Ground-state bootstrap of a circuit of six Josephson junctions on three islands

Superconducting islands 1, 2 and 3 and the ground, 0, are joined by the junctions 1–0, 1–2 (flux phase π), 1–3 (area 0.75), 2–0 (area 0.5, two pairs at a time), 2–3 and 3–0. A junction of the default area, 1, has capacitance C and Josephson energy 6, in units of e²/2C. A further capacitance 0.5C joins each of 1–0, 2–0 and 3–0. H = 4nᵀc⁻¹n + V, where c is the capacitance matrix in units of C, nⱼ = −i ∂/∂φⱼ counts Cooper pairs, with no cut-off, and
  V = −6 cos φ₁ − 6 cos φ₃ − 4.5 cos(φ₁ − φ₃) + 6 cos(φ₁ − φ₂) − 3 cos 2φ₂ − 6 cos(φ₂ − φ₃).
Bound the ground energy E₀ on both sides.

Bounds, including derived ones, are rounded outwards (lower ones down, upper ones up). Gaps and growth factors come from the printed numbers.

Here c = [3.25, −1, −0.75; −1, 3, −1; −0.75, −1, 3.25], so the charging energy is (35n₁² + 32n₁n₂ + 26n₁n₃ + 40n₂² + 32n₂n₃ + 35n₃²)/22. The ground state is invariant under (φ₁, φ₂, φ₃) → (−φ₁, −φ₂, −φ₃) and (φ₁, φ₂, φ₃) → (φ₃, φ₂ + π, φ₁). For an angle θ, write i[H, θ] = 2κm with [θ, m] = i, and V′ = i[m, V]. The stationarity of m sin tθ is the recursion 2κt⟨m cos tθ m⟩ = ⟨V′ sin tθ⟩ − ½κt³⟨cos tθ⟩. For instance, at t = 1:
  θ = φ₁: κ = 35/22, m = (35n₁ + 16n₂ + 13n₃)/35, V′ = (210 sin φ₁ + 78 sin φ₃ + 99 sin(φ₁ − φ₃) − 114 sin(φ₁ − φ₂) + 96 sin 2φ₂ + 18 sin(φ₂ − φ₃))/35
    ⟨m cos θ m⟩ = (4620 − 1225⟨cos φ₁⟩ − 2508⟨cos φ₂⟩ + 2178⟨cos φ₃⟩ − 4620⟨cos 2φ₁⟩ − 1716⟨cos(φ₁ + φ₃)⟩ + 1716⟨cos(φ₁ − φ₃)⟩ − 2178⟨cos(2φ₁ − φ₃)⟩ + 2508⟨cos(2φ₁ − φ₂)⟩ − 2112⟨cos(φ₁ + 2φ₂)⟩ − 396⟨cos(φ₁ + φ₂ − φ₃)⟩ + 396⟨cos(φ₁ − φ₂ + φ₃)⟩ + 2112⟨cos(φ₁ − 2φ₂)⟩)/4900
  θ = φ₁ − φ₃: κ = 2, m = 0.5n₁ − 0.5n₃, V′ = 3 sin φ₁ − 3 sin φ₃ + 4.5 sin(φ₁ − φ₃) − 3 sin(φ₁ − φ₂) + 3 sin(φ₂ − φ₃)
    ⟨m cos θ m⟩ = (9 + 6⟨cos φ₁⟩ + 6⟨cos φ₃⟩ − 4⟨cos(φ₁ − φ₃)⟩ + 6⟨cos(φ₁ − φ₂)⟩ − 6⟨cos(φ₂ − φ₃)⟩ − 6⟨cos(2φ₁ − φ₃)⟩ − 6⟨cos(φ₁ − 2φ₃)⟩ − 9⟨cos(2φ₁ − 2φ₃)⟩ + 6⟨cos(2φ₁ − φ₂ − φ₃)⟩ − 6⟨cos(φ₁ + φ₂ − 2φ₃)⟩)/16

For a real periodic F, H is the local energy ε = (H exp F)/exp F plus a positive form in the operators ∂ⱼ − ∂ⱼF. Take
  F = 0.9 cos φ₁ + 0.9 cos φ₃ + 0.6 cos(φ₁ − φ₃) − 0.7 cos(φ₁ − φ₂) + 0.3 cos 2φ₂ + 0.7 cos(φ₂ − φ₃)
  ∂₁F = −0.9 sin φ₁ − 0.6 sin(φ₁ − φ₃) + 0.7 sin(φ₁ − φ₂)
  ∂₂F = −0.7 sin(φ₁ − φ₂) − 0.6 sin 2φ₂ − 0.7 sin(φ₂ − φ₃)
  ∂₃F = −0.9 sin φ₃ + 0.6 sin(φ₁ − φ₃) + 0.7 sin(φ₂ − φ₃)
  ε = (−12908 − 22476 cos φ₁ − 22476 cos φ₃ + 2835 cos 2φ₁ + 2016 cos(φ₁ + φ₂) + 2106 cos(φ₁ + φ₃) − 14568 cos(φ₁ − φ₃) + 18532 cos(φ₁ − φ₂) − 3600 cos 2φ₂ − 2016 cos(φ₂ + φ₃) − 18532 cos(φ₂ − φ₃) + 2835 cos 2φ₃ + 2376 cos(2φ₁ − φ₃) − 2394 cos(2φ₁ − φ₂) + 1728 cos(φ₁ + 2φ₂) + 378 cos(φ₁ + φ₂ − φ₃) + 2376 cos(φ₁ − 2φ₃) − 378 cos(φ₁ − φ₂ − φ₃) − 1728 cos(φ₁ − 2φ₂) + 1728 cos(2φ₂ + φ₃) − 1728 cos(2φ₂ − φ₃) + 2394 cos(φ₂ − 2φ₃) + 1584 cos(2φ₁ − 2φ₃) − 1848 cos(2φ₁ − φ₂ − φ₃) + 2107 cos(2φ₁ − 2φ₂) + 1848 cos(φ₁ + φ₂ − 2φ₃) − 2058 cos(φ₁ − 2φ₂ + φ₃) − 2016 cos(φ₁ − 3φ₂) + 1440 cos 4φ₂ + 2016 cos(3φ₂ − φ₃) + 2107 cos(2φ₂ − 2φ₃))/4400
A sum of squares proves ε ≥ −13.9, so E₀ ≥ −13.9.

At level L, an operator O combines products of up to L of V's exponentials, and of up to L − 1 with one nⱼ. Every state has ⟨O†O⟩ ≥ 0, and the ground state is stationary and has ⟨O†[H, O]⟩ ≥ 0 too. The least and greatest ⟨H⟩ that they allow bound E₀, by exactly checked semidefinite duals. The gap is from the lower bound to the best trial energy, relative to the zero-point energy, E₀ − min V ≈ 6.73.

L | operators | lower, from ⟨O†O⟩ alone | lower | upper | gap | seconds
1 | 16 | −15.11 | −14.67 | none | 0.28 | 0.2
2 | 108 | −12.801 | −12.7824 | −10.96 | 0.0013 | 15

Trial states give E₀ ≤ −11.59 (a product state) and E₀ ≤ −12.7734 (all |nⱼ| ≤ 9). With constraints left out at level 2:

restriction | lower | distance from the best trial energy grows by
no product of two exponentials | −12.98 | ×23
no new operator uses φ₁ − φ₃ | −12.787 | ×1.5
no new operator uses φ₁ − φ₂ or φ₂ − φ₃ | −12.816 | ×4.7

The constraints bound other means too. The last two columns are uncertified.

mean of | certified at level 2, with ⟨H⟩ ≤ the trial energy | an optimum of ⟨O†O⟩ ≥ 0 at level 1 | product state
cos φ₁ | [0.8075, 0.8125] | 0.78 | 0.86
cos(φ₁ − φ₂) | [−0.150, −0.139] | −0.37 | 0 within 10⁻⁴
cos(φ₁ − φ₃) | [0.711, 0.723] | 0.55 | 0.74
cos 2φ₂ | [0.249, 0.293] | 0.50 | 0.36

O = −0.3 cos φ₁ + 0.3 cos φ₃ + cos(φ₁ − φ₂) + cos(φ₂ − φ₃) has zero mean, ⟨O[H, O]⟩ ≤ 2.293 and ⟨O²⟩ ≥ 1.963, so E₁ − E₀ ≤ 1.169 (diagonalization gives 0.803). The harmonic approximation min V + ½Σω, with min V ≈ −19.5 and ω ≈ 1.48, 6.30, 7.61, gives −11.805, which is provably too high.